Building the Kantorovich potential of four electrons on 13 sites of a diamond lattice

A finite lattice model has four electrons, at most one per site. With coordinates in units of 1/√3, the sites are A (3,2,0), B (4,1,1), C (2,3,1), D (1,2,2), E (3,4,2), F (2,1,3), G (0,3,3), H (4,3,3), J (2,5,3), K (1,0,4), L (3,2,4), M (1,4,4), P (2,3,5). The Coulomb pair energy 120/r is rounded to w = 120, 73, 63, 52, 48, 42, 40 at squared distances r² = 1, 8/3, 11/3, 16/3, 19/3, 8, 9. The mean occupations are ρ = A 0.3, B 0.2, C 0.4, D 0.1, E 0.5, F 0.3, G 0.2, H 0.2, J 0.5, K 0.5, L 0.3, M 0.3, P 0.2. A plan is a mixture of configurations (lists of occupied sites) with these means, and V is the least mean repulsion of any plan. No quantum state with these occupations has less.

The pair energies are
    B   C   D   E   F   G   H   J   K   L   M   P
A 120 120  73  73  63  48  63  48  42  52  42  40
B      73  63  63  73  42  73  42  48  63  40  42
C         120 120  73  73  73  73  48  63  63  52
D              73 120 120  63  63  73  73  73  63
E                  63  63 120 120  42  73  73  63
F                      73  73  52 120 120  63  73
G                          52  73  63  63 120  73
H                              73  48 120  63  73
J                                  40  63 120  73
K                                      73  52  63
L                                          73 120
M                                             120

Given any potential u on the sites, call a configuration's repulsion minus its sum of u its net energy. If c is the lowest of the 715 net energies, averaging gives V ≥ c + Σ u_i ρ_i. Start from the Hartree potential Σ_{j≠i} w_ij ρ_j, rounded: u = A 238, B 232, C 282, D 316, E 283, F 291, G 265, H 291, J 253, K 198, L 284, M 277, P 270. The lowest is ADHM, with c = 377 − 238 − 316 − 291 − 277 = −745, so V ≥ −745 + 1050 = 305.

If every lowest configuration has at most k electrons in a set S, but ρ(S) > k, raising u on S by δ gains δ(ρ(S) − k), until a fuller configuration ties. Each step scans many sets for an S with a large gain. It lists the configurations that are lowest, then one that ties with them soonest and its present net energy.
1. S = ACEGJK has ρ = 2.4 but gets 1 from ADHM. ADEP has 2 there, at 385 − 238 − 316 − 283 − 270 = −722, so δ = 23. Now u = (261, 232, 305, 316, 306, 291, 288, 291, 276, 221, 284, 277, 270), c = −768, V ≥ 337.2.
2. S = CEJKLMP has ρ = 2.7 but gets at most 2 from ADEP, ADHM. CHKM has 3 there, at 347 − 305 − 291 − 221 − 277 = −747, so δ = 21. Now u = (261, 232, 326, 316, 327, 291, 288, 291, 297, 242, 305, 298, 291), c = −810, V ≥ 351.9.
3. S = BDEFGHJK has ρ = 2.5 but gets 2 from ADEP, CHKM, CJKL. CHJK has 3 there, at 355 − 326 − 291 − 297 − 242 = −801, so δ = 9. Now u = (261, 241, 326, 325, 336, 300, 297, 300, 306, 251, 305, 298, 291), c = −828, V ≥ 356.4.
4. S = BEFGJKM has ρ = 2.5 but gets at most 2 from ADEP, CHJK, CHKM, CJKL. DEKM has 3 there, at 386 − 325 − 336 − 251 − 298 = −824, so δ = 4. Now u = (261, 245, 326, 325, 340, 304, 301, 300, 310, 255, 305, 302, 291), c = −836, V ≥ 358.4.
5. S = BFGK has ρ = 1.2 but gets 1 from CHJK, CHKM, CJKL, DEKM. BEGP has 2 there, at 346 − 245 − 340 − 301 − 291 = −831, so δ = 5. Now u = (261, 250, 326, 325, 340, 309, 306, 300, 310, 260, 305, 302, 291), c = −841, V ≥ 359.4.
6. S = BEFHJLM has ρ = 2.3 but gets 2 from BEGP, CHJK, CHKM, CJKL, DEKM. AEFM has 3 there, at 377 − 261 − 340 − 309 − 302 = −835, so δ = 6. Now u = (261, 256, 326, 325, 346, 315, 306, 306, 316, 260, 311, 308, 291), c = −853, V ≥ 361.2.
7. S = ABDFGJK has ρ = 2.1 but gets at most 2 from AEFM, BEGP, CHJK, CHKM, CJKL, DEKM. AFGJ has 4 there, at 357 − 261 − 315 − 306 − 316 = −841, so δ = 12/2 = 6. Now u = (267, 262, 326, 331, 346, 321, 312, 306, 322, 266, 311, 308, 291), c = −865, V ≥ 361.8.

The lowest configurations can now be mixed into ρ, and such a plan attains the bound:
probability | configuration | repulsion | sum of u
0.3 | AEFM | 73 + 63 + 42 + 63 + 73 + 63 = 377 | 1242
0.3 | CJKL | 73 + 48 + 63 + 40 + 63 + 73 = 360 | 1225
0.2 | BEGP | 63 + 42 + 42 + 63 + 63 + 73 = 346 | 1211
0.1 | CHJK | 73 + 73 + 48 + 73 + 48 + 40 = 355 | 1220
0.1 | DHJK | 63 + 63 + 73 + 73 + 48 + 40 = 360 | 1225
Hence V = 0.3·377 + 0.3·360 + 0.2·346 + 0.1·355 + 0.1·360 = 361.8, which is 163.15 below the mean field, Σ_{i<j} w_ij ρ_i ρ_j = 524.95. Relative to that 163.15, the gap was 35% initially, 6.1% after step 2, 2.1% after step 4 and 0.37% after step 6.